Anticommutation bounds for the XYZ model on a fan of 4 triangles

With Pauli matrices X, Y, Z on 6 sites, H is the sum of
XᵢXⱼ + 2YᵢYⱼ − 4ZᵢZⱼ on i–j = 1–2, 1–6, 2–3, 2–6, 3–4, 3–6, 4–5, 4–6, 5–6
Bound its lowest eigenvalue E₀.

Bounds, including those on the stars' eigenvalues, are rounded outwards (lower ones down, upper ones up). Percentages come from the printed bounds.

The 27 terms alone give E₀ ≥ −9×1 − 9×2 − 9×4 = −63. If strings P anticommute in pairs, (Σ cP)² = Σ c². Split H into such groups, and add up their minima:
  X₁X₂ + 2Y₂Y₃ − 4Z₂Z₆ ≥ −√21
  2Y₁Y₂ − 4Z₂Z₃ + X₂X₆ ≥ −√21
  −4Z₁Z₂ + X₁X₆ + 2Y₂Y₆ ≥ −√21
  2Y₁Y₆ + X₃X₆ − 4Z₅Z₆ ≥ −√21
  −4Z₁Z₆ + 2Y₃Y₆ + X₅X₆ ≥ −√21
  X₂X₃ + 2Y₃Y₄ − 4Z₃Z₆ ≥ −√21
  X₃X₄ − 4Z₄Z₅ + 2Y₄Y₆ ≥ −√21
  −4Z₃Z₄ + 2Y₄Y₅ + X₄X₆ ≥ −√21
  X₄X₅ − 4Z₄Z₆ + 2Y₅Y₆ ≥ −√21
So E₀ ≥ −9×√21 ≥ −41.244.

Or split H into stars, each with half of each of one site's bonds. Their lowest eigenvalues are at least −4.14 for {1,5}, −6.146 for {2,3,4} and −10.094 for {6}, so E₀ ≥ −36.812.

From above, take a stabilizer state with Z₁Z₂ = Z₁Z₆ = Z₂Z₃ = Z₃Z₄ = Z₄Z₅ = +1. Then Z₂Z₆ = Z₁Z₂·Z₁Z₆ = +1, Z₃Z₆ = Z₁Z₂·Z₁Z₆·Z₂Z₃ = +1, Z₄Z₆ = Z₁Z₂·Z₁Z₆·Z₂Z₃·Z₃Z₄ = +1 and Z₅Z₆ = Z₁Z₂·Z₁Z₆·Z₂Z₃·Z₃Z₄·Z₄Z₅ = +1. The other 18 terms average 0, as each anticommutes with one of these (X₁X₂ with Z₁Z₆, Y₁Y₂ with Z₁Z₆, X₁X₆ with Z₁Z₂, Y₁Y₆ with Z₁Z₂, X₂X₃ with Z₁Z₂, Y₂Y₃ with Z₁Z₂, X₂X₆ with Z₁Z₂, Y₂Y₆ with Z₁Z₂, …). So E₀ ≤ −9×4 = −36.

Diagonalization certifies −36.23832 ≤ E₀ ≤ −36.23831. Relative to that upper bound, the groups are 14% off, the stars 1.6% and the stabilizer state 0.66%. A moment bound minimizes ⟨H⟩ requiring only ⟨O†O⟩ ≥ 0, for O in the span of 1 and:
  the 18 single Paulis (27 moments after symmetry): E₀ ≥ −51.349, 42% off
  the 27 terms, knowing only which anticommute (Lovász): E₀ ≥ −41.244, 14% off
  the terms, with their true products (93 moments): E₀ ≥ −36.326, 0.24% off
  + all strings on a site or bond (162 moments): E₀ ≥ −36.299, 0.17% off
  + products of touching terms (240 moments, 0.2 s): E₀ ≥ −36.2384, <0.001% off
  + products of any two terms (303 moments, 2 s): E₀ ≥ −36.2384, <0.001% off

Uncertified means of each type of term:
term | Lovász | last relaxation | a ground state
XX | −0.218 | 0.055 | 0.055
YY | −0.436 | −0.054 | −0.054
ZZ | 0.873 | 0.993 | 0.993